Moment hierarchy for a compass-type model on a six-coordinated trigonal net, K = (−1, −1)

Spins 1/2 with Pauli matrices σ = (X, Y, Z) sit on an infinite six-coordinated trigonal net. Its 3D cell has three sites (A1 to A3), and A3(0,0,1) is A3 shifted by (0,0,1) cells. Each cell's nine bonds form two symmetry classes:
class 1, K₁ = −1: x-bonds A1–A2, A1–A3(0,0,1), A2–A3 (making chains)
class 2, K₂ = −1: y-bonds A1–A2(0,−1,1), A1–A2(−1,−1,1), A1–A3(−1,0,0), A1–A3(−1,−1,0), A2–A3(−1,0,1), A2–A3(0,1,1) (making separate nets)
H = Σ K σᵞᵢσᵞⱼ counts each bond once. Here γ is the bond's own axis. Bound the ground-state energy per site, e.

Bounds and proved ranges are rounded outwards (lower ends down, upper ends up), and a tiny safety margin can shift even round values. Gaps and percentages come from the printed numbers.

Let k₁, k₂ be the means of ⟨σᵞσᵞ⟩ over each class. Then e = −k₁ − 2k₂. Squares give a first bound. Products are symmetrized, so that anticommuting strings cancel, and a string outside H is bounded by ±1.
Call A1 site 0 and A2, A3(0,0,1), A3(−1,0,0), A2(0,−1,1), A3(−1,−1,0), A2(−1,−1,1) sites 1 to 6, with T₁ = X₀X₁+X₀X₂ and T₂ = Y₀Y₃+Y₀Y₄+Y₀Y₅+Y₀Y₆. For V = −4.5 + T₁ + T₂,
  0 ≤ V² = 20.25 − 9T₁ − 9T₂ + T₁² + 2T₁T₂ + T₂².
On average T₁ = 2k₁, T₂ = 4k₂, T₁² ≤ 4, T₁T₂ = 0 and T₂² ≤ 16, so −18k₁ − 36k₂ ≥ −40.25.
Multiplying by 1/18 gives e ≥ −2.2362.

Any state bounds e from above. These repeat a unit along the given cell vectors, perhaps with commuting or disjoint gates on top, so that interval arithmetic can evaluate them on the infinite lattice.
optimized unit | repeated by | e ≤
three unentangled spins | (1,0,0) (0,1,0) (0,0,1) | −2 + 10⁻⁶
three spins with 9 commuting gates exp(−iθSᶻSᶻ), one a bond, in local axes | (1,0,0) (0,1,0) (0,0,1) | −2.0620
one 15-site cluster | (2,2,−1) (1,0,1) (0,1,1) | −2.0334
one 15-site cluster joined by three 4-site and one 3-site gate | (1,2,−1) (1,0,0) (0,1,2) | −2.0540

The matrix ⟨P†Q⟩ over any list of operators is positive semidefinite in every state. A ground state averaged over symmetries keeps its energy, so entries can be equated under translations and 6 point operations, and many vanish or coincide by spin symmetries and time reversal. Optimizing over the remaining entries, or moments, is a semidefinite program, whose dual certificate is verified in interval arithmetic. The list is centred on A1, with 1 included, and reach is the sum of an operator's sites' distances from the centre, in bonds. For example, with A1, A2, A3(−1,0,0), A3(0,0,1) as sites 0 to 3, the matrix's real part includes
P \ Q | X₀ | X₁ | X₃ | iZ₀Y₂
X₀ | 1 | k₁ | k₁ | k₂
X₁ | k₁ | 1 | ⟨X₁X₃⟩ | 0
X₃ | k₁ | ⟨X₁X₃⟩ | 1 | 0
iZ₀Y₂ | k₂ | 0 | 0 | 1

rung | operators added (how many) | moments | e ≥ | relative gap to −2.0620 | uncertified k₁, k₂ | seconds
1 | X, Y, Z to reach 1 (21); H's own bond strings to reach 1 (6) | 11 | −2.2361 | 8.4% | 0.45, 0.89 | <0.1
2 | X, Y, Z to reach 2 (111); H's own bond strings to reach 4 (56) | 343 | −2.2361 | 8.4% | 0.45, 0.89 | 0.2
3 | other Pauli strings on bonds to reach 1 (48) | 343 | −2.0828 | 1.0% | 0.18, 0.95 | 0.2
4 | products of spins two steps apart to reach 2 (405) | 1275 | −2.0747 | 0.62% | 0.16, 0.96 | 2
5 | three-spin products to reach 2 (405) | 1275 | −2.0692 | 0.35% | 0.15, 0.96 | 1
6 | other Pauli strings on bonds to reach 4 (448); products of spins two steps apart to reach 3 (765); three-spin products to reach 3 (1215) | 3858 | −2.0647 | 0.13% | 0.13, 0.97 | 16
Three-spin products live on connected triples.

Starting from rung 5's −2.0692, each group of operators is either dropped or extended by one shell, and the extensions' gains were used to choose rung 6:
operators | e ≥ if dropped | next reach (how many) | moments | e ≥ if extended
X, Y, Z | −2.0692 | 3 (375) | 2288 | −2.0682
H's own bond strings | −2.0716 | 5 (166) | 2976 | −2.0671
other Pauli strings on bonds | −2.0694 | 3 (288) | 1911 | −2.0672
products of spins two steps apart | −2.0735 | 3 (765) | 2590 | −2.0674
three-spin products | −2.0747 | 3 (1215) | 1911 | −2.0655
Dropping three-spin products costs most, 0.0055 or 76% of that rung's gap. Of the extensions that were run, that of three-spin products gains most, 0.0037 or 51% of that rung's gap. Adding other Pauli strings on bonds gained 0.1533 at first, but only 0.0002 of that is lost by dropping them now.

Rung 6 raises the −2.2362 worked out above to −2.0647, with a separate certificate that isn't printed. So −2.0647 ≤ e ≤ −2.0620, which is 0.0620 to 0.0647 below the unentangled state's −2. Diagonalizing 12 sites with periods (2,0,0) (1,2,0) (0,0,1) gives an uncertified −2.0715, which the lower bound rules out for the infinite lattice. Minimizing and maximizing a mean under rung 5 and e ≤ −2.0620 bounds it too.
symmetry-averaged mean | rung 6, uncertified | best trial state | proved range
k₁ | 0.134 | 0.123 | 0.099 to 0.207
k₂ | 0.965 | 0.969 | 0.927 to 0.982

At other values of K₂, rung 5 and a state with commuting gates, its repeating unit and angles chosen afresh for each row, give these bounds, beside the rung's uncertified means:
K₂ | e ≥ | e ≤ | relative gap | k₁ | k₂
−1.75 | −3.5371 | −3.5356 | 0.042% | 0.08 | 0.99
−1.5 | −3.0438 | −3.0415 | 0.076% | 0.09 | 0.98
−1.25 | −2.5535 | −2.5497 | 0.15% | 0.11 | 0.98
−0.75 | −1.5990 | −1.5821 | 1.1% | 0.23 | 0.91
−0.5 | −1.1810 | −1.1211 | 5.3% | 0.49 | 0.69
0 | −1.0001 | −0.9999 | 0.020% | 1.00 | 0.00